Intermediate Hamiltonians for an algebraic well

In the continuum in three dimensions, H = −∇² + V(r) (ħ = 1, mass ½), with V(r) = −400/(1 + r)⁴. Bound the lowest level E with ℓ = 2 and with ℓ = 3, by splitting off a solvable Coulomb Hamiltonian H₀ and projecting the rest on N functions. Errors, in brackets, are relative to the binding energy.

Bounds are rounded outwards (lower ones down, upper ones up), and the Sturmians' κ and Z in the safe direction. Errors come from the printed numbers.

Write H = H₀ + W with W > 0. By Cauchy–Schwarz, W ≥ Σ|i⟩(B⁻¹)ᵢⱼ⟨j| for any N functions, where Bᵢⱼ = ⟨i|1/W|j⟩. Bazley takes H₀'s lowest eigenstates, so the levels are bounded below by those of an N×N matrix, but capped at the first level of H₀ that is left out. Ritz's upper bound uses ⟨i|W|j⟩ in place of B⁻¹. Integrals and eigenvalues are enclosed in interval arithmetic, and errors are measured from the middle of a validated node count's interval. The tables give that matrix's lowest eigenvalue, the cap, and the resulting bounds.

For ℓ = 2, −42.887755 < E < −42.887754, and the next level is between −12.748 and −12.747. The base potential −46/r leaves W = 46/r − 400/(1 + r)⁴. H₀'s levels begin −529/9, −529/16 and −21.16, and its first two reduced radial functions are r³e^(−23r/3) and (1 − 23r/12)r³e^(−23r/4). In the first, ⟨1/W⟩ ≈ 0.0710044, whose inverse 14.0836 replaces ⟨W⟩ ≈ 16.6310. For N = 2, with normalized functions, B ≈ [[0.0710044, 0.00492790], [0.00492790, 0.0518590]] and B⁻¹ ≈ [[14.1771, −1.34718], [−1.34718, 19.4111]].
N | matrix's lowest | cap | lower | Ritz | lower, next level
1 | −44.69 | −529/16 | −44.7 (4.2%) | −42.14 (1.7%) | −33.1 (160%)
2 | −44.66 | −21.16 | −44.7 (4.2%) | −42.14 (1.7%) | −21.2 (66%)
3 | −44.66 | −529/36 | −44.7 (4.2%) | −42.16 (1.7%) | −14.7 (15%)
4 | −44.66 | −529/49 | −44.7 (4.2%) | −42.18 (1.7%) | −13.62 (6.8%)
6 | −44.66 | −529/81 | −44.7 (4.2%) | −42.19 (1.6%) | −13.61 (6.8%)

The deeper base −110/r, tuned for N = 6, has the levels −3025/9, −3025/16 and −121. In its lowest state, ⟨1/W⟩ ≈ 0.00265242, whose inverse 377.014 replaces ⟨W⟩ ≈ 466.427. For N = 2, with normalized functions, B ≈ [[0.002652424, −0.0009584156], [−0.0009584156, 0.005438258]] and B⁻¹ ≈ [[402.655, 70.9622], [70.9622, 196.388]].
N | matrix's lowest | cap | lower | Ritz | lower, next level
1 | 40.90 | −3025/16 | −190 (343%) | 131 (405%) | −190 (1390%)
2 | −39.96 | −121 | −121.0 (182%) | −37.4 (13%) | −121 (849%)
3 | −42.89213 | −3025/36 | −84.1 (96%) | −42.865 (0.053%) | −84.1 (560%)
4 | −42.89216 | −3025/49 | −61.8 (44%) | −42.867 (0.048%) | −61.8 (385%)
6 | −42.89307 | −3025/81 | −42.8931 (0.012%) | −42.8777 (0.023%) | −37.4 (193%)
The cap sets the lower bound on E at N = 1, 2, 3 and 4.

Bound Coulomb states are not complete, but the Sturmians Sₙ, which are r³ e^(−κr) times Laguerre polynomials orthonormal in the weight 1/r, are. With a base −Z/r, they make H₀ + κ² diagonal, with entries 2κ(n + 3) − Z for n = 0, 1, …. Projecting W on Sₙ/r then proves E ≥ −κ² if that diagonal plus B⁻¹ is positive, and no omitted entry is negative. Any Z ≥ 43 keeps W positive, and Z is taken about as large as the omitted entries allow. The Ritz column uses its own κ, at which −κ² is its result. For N = 1, κ = 6.593 and Z = 52.7 give the entries −13.142 and 0.044, and B⁻¹ ≈ 13.1460 lifts the first to 0.0040. For N = 2, κ = 6.562 and Z = 65 give the entries −25.628, −12.504 and 0.62. Then B ≈ [[0.038734769, 0.0036284857], [0.0036284857, 0.032730394]], and the sum [[0.459513, −2.89206], [−2.89206, 18.3693]] has determinant 0.077.
N | κ | Z | lower | Sturmian Ritz | time
1 | 6.593 | 52.7 | −43.47 (1.4%) | −41.0 (4.4%) | 0.1 s
2 | 6.562 | 65 | −43.06 (0.40%) | −42.48 (0.95%) | 0.4 s
3 | 6.5511 | 78 | −42.917 (0.068%) | −42.58 (0.72%) | 0.5 s
4 | 6.54914 | 91 | −42.8913 (0.0083%) | −42.808 (0.19%) | 0.6 s
6 | 6.548886 | 117 | −42.88791 (0.00036%) | −42.88696 (0.0019%) | 1 s
From below, four Sturmians beat the best result with six bound states.

For ℓ = 3, −15.71699 < E < −15.71698, and the next level is between −2.187 and −2.186. With the base −46/r, H₀'s levels begin −529/16, −21.16 and −529/36, and its first two reduced radial functions are r⁴e^(−23r/4) and (1 − 23r/20)r⁴e^(−23r/5). In the first, ⟨1/W⟩ ≈ 0.0583175, whose inverse 17.1475 replaces ⟨W⟩ ≈ 17.8484. For N = 2, with normalized functions, B ≈ [[0.0583175, 0.00646904], [0.00646904, 0.0543801]] and B⁻¹ ≈ [[17.3768, −2.06714], [−2.06714, 18.6350]].
N | matrix's lowest | cap | lower | Ritz | lower, next level
1 | −15.915 | −21.16 | −21.2 (35%) | −15.21 (3.2%) | −21.2 (870%)
2 | −16.003 | −529/36 | −16.01 (1.9%) | −15.45 (1.7%) | −14.7 (572%)
3 | −15.995 | −529/49 | −16.00 (1.8%) | −15.54 (1.1%) | −10.80 (394%)
4 | −15.981 | −529/64 | −15.99 (1.7%) | −15.58 (0.87%) | −8.27 (278%)
6 | −15.962 | −5.29 | −15.97 (1.6%) | −15.61 (0.68%) | −5.29 (142%)
The cap sets the lower bound on E at N = 1.

The deeper base −78/r, tuned for N = 6, has the levels −95.0625, −60.84 and −42.25. In its lowest state, ⟨1/W⟩ ≈ 0.01172386, whose inverse 85.2961 replaces ⟨W⟩ ≈ 92.9978. For N = 2, with normalized functions, B ≈ [[0.01172386, −0.002289745], [−0.002289745, 0.01626820]] and B⁻¹ ≈ [[87.7072, 12.3448], [12.3448, 63.2071]].
N | matrix's lowest | cap | lower | Ritz | lower, next level
1 | −9.77 | −60.84 | −60.9 (287%) | −2.0 (87%) | −60.9 (2690%)
2 | −15.7616 | −42.25 | −42.3 (169%) | −15.51 (1.3%) | −42.3 (1830%)
3 | −15.7616 | −1521/49 | −31.1 (98%) | −15.52 (1.3%) | −31.1 (1320%)
4 | −15.7672 | −1521/64 | −23.8 (51%) | −15.56 (1.0%) | −23.8 (988%)
6 | −15.76903 | −15.21 | −15.770 (0.34%) | −15.59 (0.81%) | −15.3 (600%)
The cap sets the lower bound on E at N = 1, 2, 3 and 4.

With Sturmians, the entries are 2κ(n + 4) − Z. For N = 1, κ = 4.6 and Z = 46 give the entries −9.2 and 0, and B⁻¹ ≈ 12.7192 lifts the first to 3.5. For N = 2, κ = 4.017 and Z = 48.1 give the entries −15.964, −7.93 and 0.104. Then B ≈ [[0.05485501, 0.02276896], [0.02276896, 0.05933837]], and the sum [[5.71939, −8.32022], [−8.32022, 12.1151]] has determinant 0.065.
N | κ | Z | lower | Sturmian Ritz | time
1 | 4.6 | 46 | −21.2 (35%) | none found | 0.1 s
2 | 4.017 | 48.1 | −16.14 (2.7%) | −11.0 (30%) | 0.5 s
3 | 3.9732 | 55.6 | −15.787 (0.45%) | −14.95 (4.9%) | 0.7 s
4 | 3.9682 | 63 | −15.747 (0.19%) | −15.60 (0.74%) | 0.9 s
6 | 3.96545 | 79 | −15.7248 (0.050%) | −15.690 (0.17%) | 1.7 s
From below, four Sturmians beat the best result with six bound states.